Zero-point energy of HBeI with the exact kinetic energy

In HBeI, let ρ₁ and ρ₂ be the vectors from the central Be to H and I, in units of 1.323 and 2.173 Å, and θ the angle between them. Put uᵢ = 1/|ρᵢ|, zᵢ = 1 − uᵢ and d = cos θ + 1. With the commonest isotopes and the centre of mass removed, in cm⁻¹,

H = −9.556∇₁² − 0.02813∇₂² − (1.034∇₁ + 0.6294∇₂)² + V₁ + V₂ + (9.556u₁² + 0.02813u₂²)(985d + 1081d²) + W,
V₁ = 112000z₁² + 30000z₁³ + 10000z₁⁶,
V₂ = 232000z₂² − 299000z₂³ + 10000000z₂⁶,
W = 1800z₁z₂.

The potential was fitted to B3LYP/def2-TZVPP gradients near equilibrium, except for the sixth powers, which were added to keep each Vᵢ above most of its quadratic term. The rounded numbers define H. Bound the lowest of its levels E₀ ≤ E₁ ≤ … with zero angular momentum. All claims are about this model, not about experiment.

Bounds, including any figure marked "at least", are rounded outwards (lower ones down, upper ones up), and the coefficients of inequalities in the safe direction. Gaps and percentages come from the printed bounds.

Three steps lead to a solvable operator below H. The term with the sum of gradients is the central Be atom's kinetic energy, which is nonnegative and is dropped. By Sturm's theorem V₁ ≥ 91000z₁² and V₂ ≥ 188000z₂². And completing squares, 1800z₁z₂ ≥ −175z₁² − 4630z₂².

At zero angular momentum ψ depends only on the lengths ρᵢ and on c = cos θ, and on ρ₁ρ₂ψ each −∇ᵢ² acts as −∂²/∂ρᵢ² + uᵢ²L², with L² = −∂_c(1 − c²)∂_c. What is left therefore separates, since both bonds see the same angular operator L² + 985d + 1081d². Its lowest levels λ are at least 44.92 and 138.56, as found in Legendre polynomials with the potential among high degrees replaced by its minimum.

Each bond is then a Kratzer problem k(−∂²/∂ρ² + λu²) + Dz², with levels D(1 − g/n²) for g = D/k and n = v + ½ + √(g + λ + ¼), v = 0, 1, …. For Be–H, k = 9.556 and D = 91000 − 175 = 90825, so g ≈ 9504.50 and the lowest has n − √g ≈ 0.731388 and an energy of at least 1347.57. For Be–I, k = 0.02813 and D = 188000 − 4630 = 183370, so g ≈ 6518660 and the lowest has n − √g ≈ 0.508846 and an energy of at least 73.06. Adding the two bonds' energies at the same λ, for quanta (v₁, v₂, angular), gives E₀ ≥ 1420.63 from (0, 0, 0), E₁ ≥ 1564.11 from (0, 1, 0), E₂ ≥ 1707.41 from (0, 2, 0) and E₃ ≥ 1850.54 from (0, 3, 0) (100 ms).

That bound on E₀ is 449 under the best upper bound below, or 24% of E₀. In the best trial state below (uncertified), the central atom's kinetic energy accounts for 238 of it, the lowered stretching curves for 133 and the cross terms for 4; the other 74 is gained by relaxing the state.

Temple's inequality needs a bound on E₁ above E₀ ≈ 1869.8, and 1564.11 is below it. Call the separable operator H₀. The levels of H₀ + t(H − H₀) rise with t, so a lower bound at one t holds at all larger t, and for H. If at some t a level's Ritz value is under the known bound on the next, Lehmann's method bounds that level and all lower ones from below. Starting from the separable state (0, 6, 0), with 520 functions (26 s):

t | known | Ritz value of the level beneath, at this t | new bounds
0.02 | E₆ ≥ 2278.94 | 2246.6 | E₅ ≥ 2245.8
0.04 | E₅ ≥ 2245.8 | 2166.9 | E₄ ≥ 2166.8
0.08 | E₄ ≥ 2166.8 | 2103.6 | E₃ ≥ 2103.6
0.18 | E₃ ≥ 2103.6 | 2073.2 | E₂ ≥ 2073.1
0.44 | E₂ ≥ 2073.1 | 2043.3 | E₁ ≥ 2043.3

Now take ρ₁^103.2 exp(−103ρ₁) ρ₂^740 exp(−739ρ₂) (1 − cos θ)^40 times a polynomial in ρ₁, ρ₂ and cos θ. All integrals are rational multiples of its norm (3.3 s). The Ritz energy ε is an upper bound, and with E₁ ≥ 2043.3 and the variance σ², Temple's lower bound is ε − σ²/(2043.3 − ε), provided that the denominator is positive.

degree | functions | ε | σ² | Temple's bound | gap/E₀
0 | 1 | 1882 | 33390 | 1674 | 11%
2 | 10 | 1870.1 | 1504 | 1861.4 | 0.47%
4 | 35 | 1869.79 | 58.33 | 1869.44 | 0.019%
6 | 84 | 1869.7728 | 1.550 | 1869.7638 | 0.00048%
8 | 165 | 1869.77258 | 0.03601 | 1869.77236 | 1.2×10⁻⁵%
10 | 286 | 1869.77258 | 0.0008817 | 1869.77256 | 1.1×10⁻⁶%

So 1869.77256 ≤ E₀ ≤ 1869.77258 for HBeI. The harmonic frequencies of this H are 2189.75, 595.08, 482.90 and 482.90, and half their sum, 1875.315, is too high by at least 5.5. The best state has ⟨z₁⟩ = 0.0118, ⟨z₂⟩ = 0.00263 and ⟨d⟩ = 0.024, uncertified.

Gaps and ratios use the printed bounds unless stated. Intermediate decimals and uncertified values are each rounded from full precision, but the half sum and the gain from relaxing use the printed ones. The final lower bound is the row of degree 10.